Two qubits with XX coupling, and one mode with anisotropic coupling

With Pauli matrices X, Y, Z and an untruncated oscillator a, in units of a's quantum,
H = 1.5(Z₁ + Z₂) + 0.25X₁X₂ + a†a + [(0.8(X₁ + X₂) − 0.4i(Y₁ + Y₂))a† + h.c.].
Bound the ground energy E from below, by sums of squares and by constraints on the ground state's moments.

Bounds are rounded outwards (lower ones down, upper ones up). Gaps and percentages come from the printed numbers, unless stated otherwise.

H is real and commutes with Z₁Z₂(−1)^(a†a) and the relabelling (2 → 1, 1 → 2). A Ritz state with up to 16 quanta gives E ≤ −3.31078, which is S ≈ 0.300 below the uncoupled level at −3.0104. Dropping the square A†A with A = 0.8(X₁ + X₂) − 0.4i(Y₁ + Y₂) + a leaves −1.6 + 0.86(Z₁ + Z₂) − 1.03X₁X₂ − 0.32Y₁Y₂, so E ≥ −3.4608, a gap of 0.50 S.

Any other squares A†A may be dropped too, if what remains acts on the qubits alone. Letting A combine a, a† and qubit operators of the same symmetry gives −3.3411, closing 80% of that gap. Further terms in A, the best pair first, with the runners-up in brackets:
X₁X₂a and X₁X₂a†: −3.3238, 91% closed (in their place, the pair with Z₁Z₂a would reach about −3.3272 and that with Y₁Y₂a −3.3288).

Pruned and rounded, such a certificate is H = R + Σ Qᵢⱼvᵢ†vⱼ, with Q positive semidefinite and given by its lower triangle:
v = (X₁ + X₂, X₁Z₂ + Z₁X₂, a, a†, X₁X₂a, X₁X₂a†),
Q = [0.645; 0.4, 0.252; 0.078, 0.045, 0.07; −0.073, −0.045, −0.047, 0.035; 0.72, 0.448, 0.034, −0.044, 0.859; 0.075, 0.048, 0.044, −0.034, 0.047, 0.036].
Expanding reproduces H's terms with oscillators, here up to adjoints and relabelling:
X₁a: 0.078 − 0.073 + 0.72 + 0.075 = 0.8
iY₁a: 0.448 − 0.048 = 0.4
a†a: 0.07 + 0.035 + 0.859 + 0.036 = 1
X₁Z₂a: 0.045 − 0.045 = 0
a²: −0.047 + 0.047 = 0
X₁X₂a²: 0.044 − 0.044 = 0
X₁X₂a†a: 2·0.034 − 2·0.034 = 0
What remains is R = −1.865 + 0.7(Z₁ + Z₂) − 0.972X₁X₂ − 0.504Y₁Y₂, whose lowest eigenvalue gives E ≥ −3.342. This short version closes 79% of the first gap.

Allowing every A that is linear in the oscillator is the same as minimizing ⟨H⟩ over moments of degree 2 with all ⟨A†A⟩ ≥ 0, and gives −3.3219. An eigenstate also has ⟨[H, O]⟩ = 0, which that optimum violates. Of the most violated cases, these four gain most, with shares from unrounded bounds:
[H, X₁Z₂a] = −0.8Z₂ + 0.4(X₁X₂ − Z₁Z₂) − 0.8iX₁Y₂ − 0.5iY₂a − X₁Z₂a + 3iY₁Z₂a − 0.8(X₁X₂a² − X₁X₂a†a − Z₁Z₂a² + Z₁Z₂a†a) − 1.6i(X₁Y₂a² + X₁Y₂a†a) has the mean −0.11. Imposed alone, it closes 43% of what is left.
[H, X₁a] = −0.8 − 0.4Z₁ − 0.8X₁X₂ + 0.4iX₁Y₂ − X₁a + 3iY₁a + 0.8(Z₁a² − Z₁a†a) has the mean −0.033. Imposed alone, it closes 17% of what is left.
[H, iY₁a] = −0.4 − 0.8Z₁ − 0.8iY₁X₂ − 0.4Y₁Y₂ + 3X₁a − iY₁a − 0.5Z₁X₂a − 1.6(Z₁a² + Z₁a†a) has the mean 0.11. Imposed alone, it closes 6.9% of what is left.
[H, iY₁Z₂a] = −0.4Z₂ + 0.4iY₁X₂ + 0.8(Y₁Y₂ − Z₁Z₂) + 3X₁Z₂a − iY₁Z₂a − 0.8i(Y₁X₂a² − Y₁X₂a†a) + 1.6(Y₁Y₂a² + Y₁Y₂a†a − Z₁Z₂a² − Z₁Z₂a†a) has the mean 0.033. Imposed alone, it closes under 1% of what is left.
A ground state has ⟨O†[H, O]⟩ ≥ 0 as well, since O cannot lower its energy. One case limits the fourth moment:
O = a²: ⟨1.6(X₁a†²a + X₂a†²a) − 0.8i(Y₁a†²a + Y₂a†²a) + 2a†²a²⟩ ≤ 0.

In the table O runs over the products whose commutator fits the degree, and ⟨Oᵢ†[H, Oⱼ]⟩ is a positive matrix.
constraints | moments | lower bound | gap/S | time
degree 2: squares | 19 | −3.3219 | 0.037 | 8 ms
and [H, O] | 19 | −3.3127 | 0.0064 | 10 ms
and O†[H, O] | 19 | −3.3127 | 0.0064 | 30 ms
degree 4: squares alone | 44 | −3.3219 | 0.037 | 20 ms
and O†[H, O] for O = a² | 44 | −3.3125 | 0.0057 | 20 ms
and [H, O] | 44 | −3.31105 | 9.0e-4 | 20 ms
and O†[H, O] | 44 | −3.31093* | 5.0e-4 | 60 ms
*Proved, but the solver was too inaccurate to tell whether these constraints give more.
Squares of degree 4 alone gain nothing, as their quartic terms cannot cancel. The solver's residuals are bounded with the ground state's ‖aᵏψ‖ ≤ 2.4ᵏ, which follows from taking those powers for O. Maximizing ⟨H⟩ under the last row's constraints gives E ≤ −3.3021 with no trial state.

With ⟨H⟩ held below the Ritz bound, the sixth row encloses these moments of the equal mixture of ground states:
moment | first row's optimum (uncertified) | proved
⟨Z₁⟩ | −0.725 | [−0.74, −0.72]
⟨X₁X₂⟩ | 0.503 | [0.46, 0.49]
⟨X₁a⟩ | −0.824 | [−0.81, −0.78]
⟨iY₁a⟩ | 0.098 | [0.084, 0.093]
⟨a²⟩ | 1.397 | [1.32, 1.37]
⟨a†a⟩ | 1.207 | [1.13, 1.19]